Testing six moments of three qubits

X, Y, Z are Pauli matrices. Does any state have these means?
  (a) ⟨Y₁Y₂⟩ = 0.7, ⟨Z₁X₃⟩ = 0.4, ⟨Z₂X₃⟩ = −0.8, ⟨X₁Z₂Z₃⟩ = 0.4, ⟨Y₁Z₂Y₃⟩ = −0.2, ⟨Z₁Y₂Y₃⟩ = −0.6
  (b) ⟨Y₁Y₂⟩ = 0.4, ⟨Z₁X₃⟩ = 0.8, ⟨Z₂X₃⟩ = −0.8, ⟨X₁Z₂Z₃⟩ = 0.4, ⟨Y₁Z₂Y₃⟩ = 0.4, ⟨Z₁Y₂Y₃⟩ = 0.2
  (c) ⟨Y₁Y₂⟩ = 0, ⟨Z₁X₃⟩ = 0.8, ⟨Z₂X₃⟩ = 0.8, ⟨X₁Z₂Z₃⟩ = 0.4, ⟨Y₁Z₂Y₃⟩ = 0.4, ⟨Z₁Y₂Y₃⟩ = −0.4
  (d) ⟨Y₁Y₂⟩ = −0.9, ⟨Z₁X₃⟩ = −0.3, ⟨Z₂X₃⟩ = −0.1, ⟨X₁Z₂Z₃⟩ = 0.9, ⟨Y₁Z₂Y₃⟩ = −0.3, ⟨Z₁Y₂Y₃⟩ = 0

(a) For A = x₁ + x₂·Y₁Y₂ + x₃·Z₂X₃ + x₄·iY₁Z₃ + x₅·iX₁Y₃ with real x, every state has ⟨A†A⟩ = xᵀMx ≥ 0. Here Mᵢⱼ is the real part of ⟨Oᵢ†Oⱼ⟩, for the operators O in A:
  M₁₁ = 1; M₁₂ = ⟨Y₁Y₂⟩; M₁₃ = ⟨Z₂X₃⟩; M₁₄ = 0; M₁₅ = 0
  M₂₂ = 1; M₂₃ = 0; M₂₄ = 0; M₂₅ = ⟨Z₁Y₂Y₃⟩
  M₃₃ = 1; M₃₄ = ⟨Y₁Z₂Y₃⟩; M₃₅ = −⟨X₁Z₂Z₃⟩
  M₄₄ = 1; M₄₅ = −⟨Z₁X₃⟩
  M₅₅ = 1
With the given numbers, M = [[1, 0.7, −0.8, 0, 0], [0.7, 1, 0, 0, −0.6], [−0.8, 0, 1, −0.2, −0.4], [0, 0, −0.2, 1, −0.4], [0, −0.6, −0.4, −0.4, 1]]. No principal 2 × 2 minor is negative. Completing squares,
  10xᵀMx = (2/5)(−x₃ + 5x₄ − 2x₅)² + (4/15)(−5x₁ + 6x₃ − 3x₅)² + (2/3)(−2x₁ − 3x₂ + 3x₅)² + (1/6)(2x₁ + 9x₂)² − (19/2)x₂².

The squared forms are independent, so a negative coefficient makes xᵀMx negative for some x, and no state has these means. For example, A = 3 − 2Y₁Y₂ + 2Z₂X₃ demands 17 − 12⟨Y₁Y₂⟩ + 12⟨Z₂X₃⟩ ≥ 0, but 17 − 12·0.7 + 12·(−0.8) = −1.

(b) With the given numbers, M = [[1, 0.4, −0.8, 0, 0], [0.4, 1, 0, 0, 0.2], [−0.8, 0, 1, 0.4, −0.4], [0, 0, 0.4, 1, −0.8], [0, 0.2, −0.4, −0.8, 1]]. Completing squares,
  5xᵀMx = (1/5)(5x₁ + 2x₂ − 4x₃)² + (1/5)(2x₃ + 5x₄ − 4x₅)² + (1/25)(8x₂ + 5x₃ − 2x₅)² + (41/25)(x₂ + x₅)².

No square has a negative coefficient, which proves nothing by itself. But the means are those of 2|↑↓↑⟩ + 2|↑↓↓⟩ + |↓↑↓⟩ − |↓↓↑⟩ (with Z = 1 on ↑), of squared norm 10.

(c) With the given numbers, M = [[1, 0, 0.8, 0, 0], [0, 1, 0, 0, −0.4], [0.8, 0, 1, 0.4, −0.4], [0, 0, 0.4, 1, −0.8], [0, −0.4, −0.4, −0.8, 1]]. Completing squares,
  5xᵀMx = (1/5)(5x₁ + 4x₃)² + (1/5)(5x₂ − 2x₅)² + (1/5)(2x₃ + 5x₄ − 4x₅)² + (1/25)(5x₃ − 2x₅)² + (21/25)x₅².

The means pass, and are those of |↑↓↓⟩ − |↓↑↑⟩ − 2|↓↓↑⟩ + 2|↓↓↓⟩, of squared norm 10.

(d) With the given numbers, M = [[1, −0.9, −0.1, 0, 0], [−0.9, 1, 0, 0, 0], [−0.1, 0, 1, −0.3, −0.9], [0, 0, −0.3, 1, 0.3], [0, 0, −0.9, 0.3, 1]]. Completing squares,
  10xᵀMx = (1/10)(−9x₁ + 10x₂)² + (1/190)(19x₁ − 10x₃)² + (1/10)(−3x₃ + 10x₄ + 3x₅)² + (1/910)(−81x₃ + 91x₅)² + (2358/1729)x₃².

The means pass, and are those of 2|↑↑↑⟩ + |↑↑↓⟩ − 2|↑↓↑⟩ + |↑↓↓⟩ + |↓↑↑⟩ − |↓↑↓⟩ + 2|↓↓↑⟩ + 2|↓↓↓⟩, of squared norm 20.